Four strictly correlated electrons in a row of two model atoms

On a continuous line, the density ρ is a sum of normalized peaks, with weights 0.5 for exp(−3|x|) and 3.5 for exp(−|x − 3|). Pairs at distance d repel with w = 1/d. V is the least mean repulsion of any plan, a joint distribution of the four positions with density ρ.

Bounds on the repulsion are rounded outwards (lower ones down, upper ones up), but the terms of a sum to the nearest. Gaps come from the printed numbers.

Let N(x) be the mean number to the left of x. For falling, convex w, Seidl's plan is optimal (Colombo, De Pascale and Di Marino): draw t uniformly from (0, 1), and put the electrons where N(x) = t, t + 1, t + 2 and t + 3. It keeps the count in every interval as steady as whole numbers allow. Here the electrons' territories meet at x = 1.75, 2.85 and 3.56.

To bound its energy, cut t into K equal slices. Since w is convex, a pair's mean repulsion in a slice is at least w at its mean distance (Jensen), and at most the chord of w there, drawn across all distances that the positions' ranges allow (w at the least, if they are unbounded). For K = 5, with the chords from unrounded positions:
t | ranges of the positions | mean positions | repulsion ≥ | ≤
0 to 0.2 | −∞ to −0.22, 1.75 to 2.08, 2.85 to 2.97, 3.56 to 3.78 | −0.78, 1.93, 2.91, 3.67 | 0.369 + 0.271 + 0.225 + 1.020 + 0.575 + 1.316 ≥ 3.77 | 4.16
0.2 to 0.4 | −0.22 to 0.08, 2.08 to 2.34, 2.97 to 3.09, 3.78 to 4.07 | −0.055, 2.215, 3.030, 3.920 | 0.441 + 0.324 + 0.252 + 1.227 + 0.587 + 1.124 ≥ 3.95 | 4.11
0.4 to 0.6 | 0.08 to 0.54, 2.34 to 2.54, 3.09 to 3.22, 4.07 to 4.48 | 0.280, 2.439, 3.155, 4.260 | 0.463 + 0.348 + 0.251 + 1.397 + 0.549 + 0.905 ≥ 3.91 | 4.09
0.6 to 0.8 | 0.54 to 1.26, 2.54 to 2.70, 3.22 to 3.38, 4.48 to 5.17 | 0.905, 2.622, 3.298, 4.783 | 0.582 + 0.418 + 0.258 + 1.479 + 0.463 + 0.673 ≥ 3.87 | 4.10
0.8 to 1 | 1.26 to 1.75, 2.70 to 2.85, 3.38 to 3.56, 5.17 to ∞ | 1.521, 2.776, 3.466, 6.169 | 0.797 + 0.514 + 0.215 + 1.449 + 0.295 + 0.370 ≥ 3.64 | 4.26

Averaging over the slices, with the last upper bound standing for V in gap/V:
K | V ≥ | V ≤ | gap/V | time
1 | 3.56 | no bound | – | 0.01 s
2 | 3.75 | 5.76 | 52% | 0.01 s
5 | 3.828 | 4.144 | 8.2% | 0.02 s
20 | 3.8528 | 3.8824 | 0.77% | 0.07 s
100 | 3.85574 | 3.85834 | 0.067% | 0.4 s
500 | 3.856015 | 3.856288 | 0.0071% | 2 s

The dual certificate is the Kantorovich potential u, whose slope at x is the leftward force from the other electrons when one is at x. With u(−∞) = 0, uncertified and from unrounded positions:
x | ρ | N(x) | the others | u′ | u
−2 | 0.014 | 0.012 | 1.8, 2.9, 3.6 | 0.14 | 0.65
−1 | 0.069 | 0.044 | 1.8, 2.9, 3.6 | 0.24 | 0.84
0 | 0.84 | 0.337 | 2.3, 3.1, 4.0 | 0.37 | 1.15
1 | 0.27 | 0.724 | 2.6, 3.3, 4.8 | 0.62 | 1.61
2 | 0.65 | 1.143 | −0.4, 2.9, 3.7 | 1.30 | 2.54
3 | 1.8 | 2.250 | −0.1, 2.2, 3.8 | −0.10 | 4.13
4 | 0.64 | 3.356 | 0.0, 2.3, 3.1 | −1.54 | 2.38
5 | 0.24 | 3.763 | 1.1, 2.7, 3.3 | −0.62 | 1.39
6 | 0.087 | 3.913 | 1.6, 2.8, 3.5 | −0.30 | 0.95
7 | 0.032 | 3.968 | 1.7, 2.8, 3.5 | −0.18 | 0.72
8 | 0.012 | 3.988 | 1.7, 2.8, 3.5 | −0.11 | 0.58

Moving the peaks, with their shapes fixed (K = 200):
centres | V ≥ | V ≤
0, 1.5 | 4.38844 | 4.38944
0, 2.25 | 4.04554 | 4.04652
0, 4.5 | 3.66967 | 3.67051
0, 6 | 3.58055 | 3.58122